Relaxation rate of a birth–death process with pairwise autocatalysis

A count n = 0, 1, 2, … rises by one at rate b(n) = 1 + 2n(n − 1) (inflow + pairwise autocatalysis) and falls by one at rate d(n) = n + 0.1n(n − 1)(n − 2) (decay + three-body loss). Bound the generator's gap Δ, with no cut-off on n.

Bounds are rounded outwards (lower ones down, upper ones up), and the constant B in Hardy's inequality is rounded up. Percentages come from the printed bounds.

For any observable f, the differences f(n+1) − f(n) decay under a tridiagonal matrix whose row n is −d(n), a(n) = b(n) + d(n+1), −b(n+1). Constants drop out, so its lowest level is Δ. A positive trial vector with successive ratios v(n) gives Chen's Barta-type bound Δ ≥ inf κ(n), κ = a(n) − d(n)/v(n−1) − b(n+1)v(n).
With v = 1, κ = 0.3n² − 4.3n + 1, and runs 1, −3, −6.4, −9.2, −11.4, −13, −14, −14.4, −14.2, −13.4, …. Its least value is at n = 7, and gives no bound.

From π(n+1)/π(n) = b(n)/d(n+1), the equilibrium π runs 0.000087, 0.000087, 0.000044, 0.000061, 0.00012, 0.00028, 0.00064, 0.0014, 0.0028, 0.0054, 0.0095, 0.0157, 0.0241, 0.0346, 0.0466, 0.0590, 0.0706, 0.0799, 0.0858, 0.0876, 0.0852, 0.0792, …, with median 19 and peaks at 1 and 19. Hardy's inequality gives Δ ≥ 1/(4B), where B is the largest product of a tail's probability and the resistance Σ1/(πb) between it and the median. From the unrounded π, the largest on each side are 0.0001745 × 17770 for n ≤ 1 and 0.2409 × 0.06246 for n ≥ 23. So Δ ≥ 1/(4 × 3.11) ≥ 0.0803.

To force κ ≥ x, take p(n) = b(n+1)v(n) from the pivots p(n) = a(n) − x − b(n)d(n)/p(n−1):
n | b | d | a | p at x = 0.264, rounded down | at 0.266, up
0 | 1 | 0 | 2 | 1.736 | 1.734
1 | 1 | 1 | 3 | 2.159 | 2.158
2 | 5 | 2 | 8.6 | 3.704 | 3.701
3 | 13 | 3.6 | 19.4 | 6.501 | 6.489
4 | 25 | 6.4 | 36 | 11.12 | 11.08
5 | 41 | 11 | 59 | 18.17 | 18.04
6 | 61 | 18 | 89 | 28.3 | 27.87
7 | 85 | 28 | 126.6 | 42.23 | 40.94
8 | 113 | 41.6 | 172.4 | 60.82 | 57.32
9 | 145 | 59.4 | 227 | 85.12 | 76.48
10 | 181 | 82 | 291 | 116.3 | 96.68
11 | 221 | 110 | 365 | 155.7 | 113.3
12 | 265 | 144 | 449.6 | 204.2 | 112.6
13 | 313 | 184.6 | 545.4 | 262.1 | 32
14 | 365 | 232.4 | 653 | 329 | −1998
15 | 421 | 288 | 773 | 404.2 | –
16 | 481 | 352 | 906 | 486.8 | –
17 | 545 | 425 | 1052.6 | 576.5 | –
18 | 613 | 507.6 | 1213.4 | 673.3 | –
19 | 685 | 600.4 | 1389 | 777.9 | –
20 | 761 | 704 | 1580 | – | –
As p(19) ≥ b(20), continue with v = 1. Then κ(20 + j) − 0.264 ≥ 0.3j² + 7.7j + 34.736 ≥ 0, so Δ ≥ 0.264. The pivot −1998 shows that a finite block has a level at or below 0.266, so Δ ≤ 0.266.

The same two tests, with x optimized:
pivots kept | tail v | Δ ≥ | Δ ≤ | width over the best upper bound | seconds
4 | 1 | none | 0.531 | – | 0.04
8 | 1 | none | 0.276 | – | 0.04
12 | 1 | none | 0.26590 | – | 0.03
16 | 1 | none | 0.26513 | – | 0.04
20 | 1 | 0.26478 | 0.265000 | 0.083% | 0.04
24 | 1 | 0.264947 | 0.264971 | 0.0091% | 0.04
28 | 1 | 0.264959 | 0.264963 | 0.0015% | 0.04

So 0.264959 ≤ Δ ≤ 0.264963, a width of 0.0015% of the upper bound. Hardy reaches 30% of that bound. The test function n has ⟨b⟩/Var n ≈ 754/21.0, about 136 times that bound (uncertified).